Slowest relaxation of a stirred mixture of 3 species

N particles react by
2A ⇌ 2B, k = 3 forward, 3 back
2A ⇌ 2C, k = 1 forward, 1 back
A + C ⇌ 2B, k = 2 forward, 2 back
A + C ⇌ B + C, k = 2 forward, 2 back
2B ⇌ 2C, k = 2 forward, 2 back
B + C ⇌ 2C, k = 2 forward, 2 back
at rates k·nn′/N, or k·n(n − 1)/N for like reactants. Bound the master equation's least nonzero decay rate Δ, over all compositions, as N → ∞.

All bounds are rounded outwards (lower ones down, upper ones up). The percentage width comes from the printed bounds.

Write dp/dt = −Hp/N. Detailed balance holds at A:B:C = 1:1:1, so H is similar to a sum of positive terms hᵢⱼ, one for each pair of particles. Two particles: H = [[8,0,−6,0,−2], [0,4,−4,−2,0], [−6,−2,14,0,−4], [0,−2,0,4,−4], [−2,0,−4,−2,10]] on AA,AC,BB,BC,CC; and H = 0 on any other pair. So a pair term has norm at most 18.94.

Upper bounds. The fractions obey a′ = −8a² − 4ac + 8b² + 2bc + 2c², b′ = 6a² + 6ac − 14b² − 4bc + 6c², c′ = 2a² − 2ac + 6b² + 2bc − 8c². Near an equilibrium, linear observables are eigenfunctions up to an error of order 1/√N, so each nonzero eigenvalue x of the linearized dynamics is at least Δ. Its matrix is minus the Jacobian. For example, by composition A:B:C,
1:1:1 has [[20,−18,−2], [−18,32,−14], [−2,−14,16]]/3, x(3x² − 68x + 316) = 0, so Δ ≤ (34 − 4√13)/3 ≤ 6.526.

Lower bounds. H² sums products of pair terms that coincide (≥ 0), share one particle (T) or are disjoint (R ≥ 0). If T + tR ≥ κH for n particles and some fixed t, averaging over the n-subsets of N particles gives T + tR(n − 3)/(N − 3) ≥ κH(N − 2)/(n − 2). For large N the left side is at most H², so Δ ≥ κ/(n − 2). For n = 3, κ is the least generalized eigenvalue away from the zero mode. On the class of connected states on which H acts:
AAA,AAB,AAC,ABB,ABC,ACC,BBB,BBC,BCC,CCC: H = [[24,0,0,−6,0,−2,0,0,0,0], [0,8,0,0,0,0,−18,0,−2,0], [0,0,16,−4,−2,0,0,−6,0,−6], [−18,0,−4,14,0,−4,0,0,0,0], [0,0,−4,0,8,−4,−12,−4,0,0], [−6,0,0,−4,−2,18,0,−4,−4,0], [0,−6,0,0,−2,0,42,0,−4,0], [0,0,−6,0,−2,−4,0,22,−4,−12], [0,−2,0,0,0,−4,−12,−4,18,−12], [0,0,−2,0,0,0,0,−4,−4,30]], T = [[384,0,0,−96,0,−48,0,8,8,0], [0,72,0,0,24,8,−504,0,32,24], [0,0,168,−48,−20,0,24,−72,40,−168], [−288,0,−48,80,4,−8,0,40,16,24], [0,48,−40,8,56,−32,−384,−48,56,72], [−144,8,0,−8,−16,208,72,−64,−96,24], [0,−168,8,0,−64,24,1176,0,−144,48], [24,0,−72,40,−24,−64,0,296,−64,−288], [24,32,40,16,28,−96,−432,−64,272,−360], [0,8,−56,8,12,8,48,−96,−120,624]], κ = −3.207
That proves nothing.

Lower bounds on Δ as n grows. Knabe's version uses only the n-particle gap ε and the pair term's norm, and the other columns are κ/(n − 2):
n | largest matrix | gap ε of H ≥ | Knabe (ε − 18.94)/(n − 2) | t = 0 | t = 1 | t = 100 | seconds
3 | 10 | 4.364 | none | fails (≈ −3.2) | fails (≈ −3.2) | fails (≈ −3.2) | 0.02
4 | 15 | 10.02 | none | fails (≈ −1.0) | 1.52 | 4.21 | 0.02
5 | 21 | 17.36 | none | 1.06 | 3.66 | 6.476 | 0.03
7 | 36 | 36.72 | 3.556 | 2.24 | 5.27 | 6.502 | 0.03
10 | 66 | 56.59 | 4.70 | 2.82 | 5.77 | 6.512 | 0.05
15 | 136 | 89.37 | 5.41 | 3.17 | 6.07 | 6.5184 | 0.09
25 | 351 | 154.7 | 5.90 | 3.42 | 6.27 | 6.5218 | 0.6

So 6.5218 ≤ Δ ≤ 6.526, a width of 0.064% of the upper bound. A worst state (uncertified) at n = 25, t = 100 has mean composition 34:32:34%, against 33:33:33% (100% in all before rounding) for the best equilibrium above.